The first gap of a non-separable three-dimensional optical lattice, without searching the zone

An atom in the infinite continuum has H = −(∂x² + 0.75∂y² + 1.5∂z²) + V, of period 2π in each coordinate, with

V = −1.5 C₁ − 1.5 C₂ − C₃ − 0.5 C₄ + 0.4 C₅ − 0.6 C₆
C₁ = cos x
C₂ = cos y
C₃ = cos z
C₄ = cos x cos y
C₅ = cos x cos z
C₆ = cos y cos 2z

All quantities are dimensionless, and Eₙ(k) is the nth Bloch level. Bound Δ = min E₂(k) − max E₁(k).

Bounds are rounded outwards (lower ones down, upper ones up). Percentages and bounds on Δ come from the printed numbers.

First compare with separable potentials. For factors in [−1, 1], a product falls short of 1 by at most the sum of their shortfalls, and is at most the mean of their squares. Both bounds are exact at the origin:

−1 + cos x + cos y ≤ C₄ ≤ 1/2 + (1/4) cos 2x + (1/4) cos 2y
−1 + cos x + cos z ≤ C₅ ≤ 1/2 + (1/4) cos 2x + (1/4) cos 2z
−1 + cos y + cos 2z ≤ C₆ ≤ 1/2 + (1/4) cos 2y + (1/4) cos 4z
V ≥ V₋ = −0.95 − 1.1 cos x − 0.125 cos 2x − 1.5 cos y − 0.275 cos 2y − 0.6 cos z − 0.15 cos 4z
V ≤ V₊ = 1.3 − 2 cos x + 0.1 cos 2x − 2.6 cos y − cos z − 0.5 cos 2z

Their bands are sums of one-dimensional bands, whose edges are periodic or antiperiodic levels. Leaving out the constants:

axis | V₋: band 1 starts above | V₋: band 2 starts above | V₊: band 1 ends below
x | −0.468 | 0.642 | −1.033
y | −0.901 | 0.530 | −1.661
z | −0.114 | 0.641 | −0.291

So E₁ ≤ 1.3 − 1.033 − 1.661 − 0.291 = −1.685 and, exciting along z, E₂ ≥ −0.95 − 0.468 − 0.901 + 0.641 = −1.678. That proves Δ ≥ 0.007.

Next put walls at x, y, z = ±π. Every Bloch state is allowed by free (Neumann) walls, and every state within hard (Dirichlet) walls obeys any Bloch condition. So at all k, E₂ is at least the second free level N₂, and E₁ at most the first hard level D₁. The box's states separate by parity. Term by term V ≥ −(1.5×1 + 1.5×1 + 1×1 + 0.5×1 + 0.4×1 + 0.6×1) = −5.5, and subdividing the cell proves V ≥ v = −4.71.

The factor cosⁿ(x/2) vanishes on the walls, and has ⟨−∂x²⟩ = n²/(8n − 4) and ⟨cos hx⟩ = n!²/[(n − h)!(n + h)!]. The product with n = 3, 4 and 2 has kinetic energy 9/20 + 3/7 + 1/2, and ⟨C₁⟩ = 3/4, ⟨C₂⟩ = 4/5, ⟨C₃⟩ = 2/3, ⟨C₄⟩ = 3/5, ⟨C₅⟩ = 1/2 and ⟨C₆⟩ = 2/15. So D₁ ≤ −1.793, which with the bound from V₋ gives Δ ≥ 0.115.

N₂ is the least of the second all-even free level and the other parities' lowest ones.

In large bases of sines and cosines, Ritz's method and a Schur complement, with V ≥ −4.71 on the omitted functions, give:

walls | first function | its energy | lowest level | second level
free | 1 | 0 | [−1.993, −1.992] | [−0.370, −0.369]
free | sin(z/2) | 0.875 | [−1.07316, −1.07315] | –
free | sin(y/2) | 0.9375 | [−0.536, −0.535] | –
free | sin(x/2) | 1 | [−0.542, −0.541] | –
free | sin(y/2) sin(z/2) | 1.8125 | [0.337, 0.338] | –
free | sin(x/2) sin(z/2) | 1.975 | [0.600, 0.601] | –
free | sin(x/2) sin(y/2) | 1.8125 | [0.748, 0.749] | –
free | sin(x/2) sin(y/2) sin(z/2) | 2.7875 | [1.828, 1.829] | –
hard | cos(x/2) cos(y/2) cos(z/2) | −1.2125 | [−1.86397, −1.86396] | –

So N₂ ≥ −1.07316, from the sin(z/2) level, D₁ ≤ −1.86396, and Δ ≥ 0.79080. Conversely, E₂ ≤ −1.07315 at k = (0, 0, 1/2) and E₁ ≥ −1.86397 at (1/2, 1/2, 1/2), so Δ ≤ 0.79082. Reflected in the walls, a box's states are Bloch states, and here the walls lose nothing within the precision. Smaller bases, with at least one function for each level, fall short of that upper bound on Δ as follows.

kinetic energy up to | free functions | N₂ ≥ | D₁ ≤ | Δ ≥ | relative shortfall | time
1 | 11 | −4.02 | −1.21 | −2.81 | 455% | 0.1 s
2.5 | 31 | −2.68 | −1.50 | −1.18 | 249% | 0.3 s
5 | 70 | −1.23 | −1.79 | 0.56 | 29% | 0.1 s
10 | 176 | −1.0764 | −1.8594 | 0.7830 | 0.99% | 0.2 s
20 | 451 | −1.07316 | −1.86389 | 0.79073 | 0.011% | 0.5 s

Moving one pair of walls to 0 and 2π gives N₂ ≥ −1.983 and D₁ ≤ −0.458 for x; N₂ ≥ −1.991 and D₁ ≤ −0.391 for y; N₂ ≥ −1.876 and D₁ ≤ −1.066 for z. Each of these fails to separate the bands.